Cutting an 11-site piece of the triangular lattice into fragments: lower bounds in the Hubbard model

The sites, with one orbital each, lie on a triangular grid:

   1           2
 3   4   5   6   7
       8   9
        10
      11

The 16 nearest-neighbour bonds are 3–4–5–6–7, 8–9–10–11, 1–3, 1–4, 2–6, 2–7, 4–8, 5–8, 5–9, 6–9 and 8–10. The Hamiltonian is H = −t Σ hᵢⱼ + U Σ nᵢ↑nᵢ↓, where hᵢⱼ = Σσ (c†ᵢσ cⱼσ + h.c.) hops along a bond. Here t = 1 and U = 3, so energies are in units of t.

We bound E₀, the lowest energy of this finite lattice model with 10 electrons, using interacting pieces of at most five sites.

Bounds are rounded outwards (lower ones down, upper ones up, after a tiny safety margin that can shift even round values), unless marked “about”. Gaps and percentages come from the printed numbers.

From above, the best determinant found, with Sᶻ = 1, gives −9.194 and a Lanczos vector of spin 0 over 213,444 determinants gives E₀ ≤ −10.463, with a hopping energy of −14.1. For a lower bound, put xᵢ = nᵢ − 1 and qᵢ = xᵢ²/2. Since Σxᵢ = −1, the on-site terms equal 3Σqᵢ − 1.5, and any multiple μ(Σxᵢ + 1) can be subtracted. If H is cut into pieces, E₀ is at least the sum of their lowest eigenvalues, each taken over all electron numbers N and spins S (Anderson's bound).

Start with the bonds. Each term is shared equally among those of the 16 pieces that contain it. Here μ = −2.4, which leaves a constant of 0.9. Like pieces share a row.

piece | how many | N, S | energy ≥
−h₁₃ + 1.5(q₁ + q₃) + 1.2(x₁ + x₃) | 2 | 1, 1/2 | −1.451
−h₁₄ + 1.5q₁ + 0.75q₄ + 1.2x₁ + 0.6x₄ | 4 | 2, 0 | −1.565
−h₄₅ + 0.75(q₄ + q₅) + 0.6(x₄ + x₅) | 7 | 2, 0 | −1.660
−h₈,₁₀ + 0.75q₈ + q₁₀ + 0.6x₈ + 0.8x₁₀ | 2 | 2, 0 | −1.617
−h₁₀,₁₁ + q₁₀ + 3q₁₁ + 0.8x₁₀ + 2.4x₁₁ | 1 | 1, 1/2 | −1.645

So E₀ ≥ 0.9 − 2×1.451 − 4×1.565 − 7×1.660 − 2×1.617 − 1.645 = −24.761. The pieces' ground states disagree: ⟨q₁⟩ is 0.196 in {1, 4} but 0.250 in {1, 3} (the symmetry-averaged trial state has 0.143). Moving a little of a term to the piece where it contributes the higher energy raises the sum.

The next table tunes the shares, then adds a free-electron piece that spans the whole graph (its minimum is −Σ|one-electron levels|), and then lets overlapping pieces trade terms Sᵢ·Sⱼ, xᵢxⱼ and longer hops that cancel in the sum. Each entry has its own tuned μ. A piece that lies inside a larger one is dropped. A linking piece is a bond that those rings miss, with its neighbours if that makes at most six.

pieces | how many | sites in each | equal | tuned | free piece | trades | gap/hopping energy | seconds
bonds | 16 | 2 | −24.64 | −24.38 | −14.03 | −14.03 | 25% | 0.6
stars (a site and its neighbours) | 6 | 4–5 | −12.65 | −11.54 | −11.51 | −11.25 | 5.6% | 2.2
connected triples | 25 | 3 | −17.78 | −13.86 | −12.36 | −12.36 | 13% | 2.0
connected sets of four | 41 | 4 | −17.01 | −11.97 | −11.81 | −11.58 | 7.9% | 7.4
fused triangles (joined in pairs where they share a bond) with linking pieces | 6 | 3–4 | −13.11 | −12.16 | −11.84 | −11.75 | 9.1% | 1.0

For the stars, the three steps remove 51%, 1% and 12% of the equal shares' gap. Without the free piece, the tuned bonds do worse than simply dropping U, which gives about −15.66.

Here is a whole certificate on the stars, with the shares from the column “tuned” rounded. Here μ = 0.04, which leaves a constant of −1.54. Copies are images under the symmetries of H. A piece's slack is its mean in the symmetry-averaged trial state less its bound.

piece | copies | N, S | energy ≥ | slack
−(h₁₃ + h₁₄ + h₃₄) − 0.24h₄₅ − 0.31h₄₈ + 0.08h₅₈ + 3(q₁ + q₃) + 1.94q₄ + 0.07q₅ + 0.12q₈ − 0.04(x₁ + x₃) − 0.22x₄ + 0.07x₅ + 0.11x₈ | 2 | 5, 1/2 | −2.196 | 0.165
−0.51(h₄₅ + h₅₆) − 0.27(h₄₈ + h₆₉) − 0.45(h₅₈ + h₅₉) − 0.4h₈₉ + 0.56(q₄ + q₆) + 1.8q₅ + 0.84(q₈ + q₉) + 0.11(x₄ + x₆) − 0.06(x₅ + x₈ + x₉) | 1 | 5, 1/2 | −1.681 | 0.270
−0.25(h₄₅ + h₈₉) − 0.42h₄₈ − 0.35h₅₈ − 0.28h₅₉ − 0.3h₈,₁₀ − 0.12h₉,₁₀ + 0.5q₄ + 0.53q₅ + 1.64q₈ + 0.4q₉ + 0.35q₁₀ + 0.07(x₄ + x₁₀) − 0.06x₅ − 0.02x₈ + 0.03x₉ | 2 | 4, 1 | −1.129 | 0.152
−0.1h₈₉ − 0.58(h₈,₁₀ + h₉,₁₀) − h₁₀,₁₁ + 2.3q₁₀ + 3q₁₁ − 0.1(x₈ + x₉) − 0.18x₁₀ − 0.04x₁₁ | 1 | tie, 3 to 5 electrons | −1.674 | 0.176

So E₀ ≥ −1.54 − 2×2.196 − 1.681 − 2×1.129 − 1.674 = −11.545. The slacks of all copies add up to 1.080, which is this certificate's gap up to rounding, and 31% of that lies in the piece on {1, 3, 4, 5, 8} and its image. The best entry in the table of all the cuts gives −11.25 ≤ E₀ ≤ −10.463.